Random springs in a harmonic body-centred tetragonal lattice: the zero-point energy

Atoms of mass 1 on the infinite body-centred tetragonal lattice (square layers, each site above the centre of a square) have one displacement x each. A site has 4 in-plane bonds and 8 interlayer bonds. A bond costs ½K(x_i − x_j)², with K = 1 (in-plane) and 3 (interlayer), and each site has a tether 2x². Independently, with probability 2/3, each interlayer bond has its stiffness multiplied by 1/4.
Bound the quantum ground-state energy per atom, e, with ħ = 1.

Bounds and ranges, including those in percent, are rounded outwards (lower ends down, upper ends up). Gaps and other percentages come from the printed bounds.

Let ξ = 1 or 1/4 be the factor on an interlayer bond's stiffness, so that ξ_k = ⟨ξᵏ⟩ = 1/2, 3/8, 11/32, 43/128. With D the force-constant matrix in mass-weighted coordinates, e = ½ tr √D per atom. This is 2.796186 to 2.796187 if every ξ = 1, and 1.858728 to 1.858729 if every ξ = 1/4. It is jointly concave in the ξ's and, as a trace norm, jointly convex in their square roots. By Jensen's inequality, the uniform crystal with ξ = 1/2 gives e ≤ 2.2172, and that with ξ = 4/9 = ⟨√ξ⟩² gives e ≥ 2.1428. Raising one ξ lowers D^(−1/2), and with it the slope of e in any other, so e is also concave in the probability. Two pure domains thus give e ≥ 1/3 × 2.796186 + 2/3 × 1.858728 ≥ 2.1712.

At most μ₀ = 1 mode per atom can have ω > 0. The moments μ_k = tr Dᵏ per atom are sums over closed walks on the springs. Staying on one has the weight K(1/m_i + 1/m_j), and stepping to another at the same atom ±K/m (a tether is a spring with one end fixed). Using one interlayer bond j times brings a factor ξ_j:
μ₁ = 8 + 24ξ₁ = 20
μ₂ = 68 + 384ξ₁ + 144ξ₂ + 504ξ₁² = 440
μ₃ = 608 + 4896ξ₁ + 3456ξ₂ + 11664ξ₁² + 864ξ₃ + 9072ξ₁ξ₂ + 9072ξ₁³ = 10400
μ₄ = 5668 + 58368ξ₁ + 57600ξ₂ + 193824ξ₁² + 27648ξ₃ + 283392ξ₁ξ₂ + 255744ξ₁³ + 5184ξ₄ + 72576ξ₁ξ₃ + 40824ξ₂² + 335664ξ₁²ξ₂ + 143856ξ₁⁴ = 2079455/8

Now 2e sums ω over the modes, and μ_k sums ω²ᵏ. By Hölder's inequality, e ≤ ½√(μ₀μ₁) ≤ 2.2361 and e ≥ ½√(μ₁³/μ₂) ≥ 2.1320. Polynomials that are nonnegative for ω ≥ 0 and have no odd power beyond ω, summed over the modes, do better:
(ω − 4)²(ω − 5)²(ω² + 18ω + 101) = ω⁶ − 102ω⁴ + 6141ω² − 29160ω + 40400 ≥ 0, so 58320e ≤ 40400μ₀ + 6141μ₁ − 102μ₂ + μ₃, or e ≤ 2.2075.
ω(ω − 4)²(ω − 5)²(101ω³ + 1818ω² + 11821ω + 29160) = 101ω⁸ − 8682ω⁶ + 291381ω⁴ − 5769200ω² + 11664000ω ≥ 0, so 23328000e ≥ 5769200μ₁ − 291381μ₂ + 8682μ₃ − 101μ₄, or e ≥ 2.1954.

Such polynomials with n double roots need the moments up to μ_2n, and the best roots are Gauss nodes. The moments are exact, from an expansion in the fluctuations of ξ with the listed number of terms.
n | μ_2n/μ_(2n−1) | terms | e ≥ | e ≤ | gap/upper bound | seconds from n − 1 to n
2 | 25.0 | 555 | 2.1969 | 2.2072 | 0.47% | 0.007
3 | 27.1 | 9991 | 2.20380 | 2.20561 | 0.082% | 0.05
4 | 28.6 | 174543 | 2.20505 | 2.20542 | 0.017% | 1
5 | 29.7 | 3000555 | 2.205307 | 2.205387 | 0.0036% | 33
In all, 2.205307 ≤ e ≤ 2.205387.

The random mixture lies 1.570% to 1.574% above two pure domains. At other probabilities, with n = 4:
probability | μ₁ | μ₂ | e ≥ | e ≤ | excess over domains
0.1 | 30.2 | 984.935 | 2.71406 | 2.71465 | 0.42% to 0.46%
0.25 | 27.5 | 822.96875 | 2.58750 | 2.58805 | 1.00% to 1.03%
0.5 | 23 | 581.375 | 2.36401 | 2.36446 | 1.57% to 1.59%
0.75 | 18.5 | 375.21875 | 2.12222 | 2.12253 | 1.39% to 1.41%
0.9 | 15.8 | 268.535 | 1.966946 | 1.967124 | 0.741% to 0.751%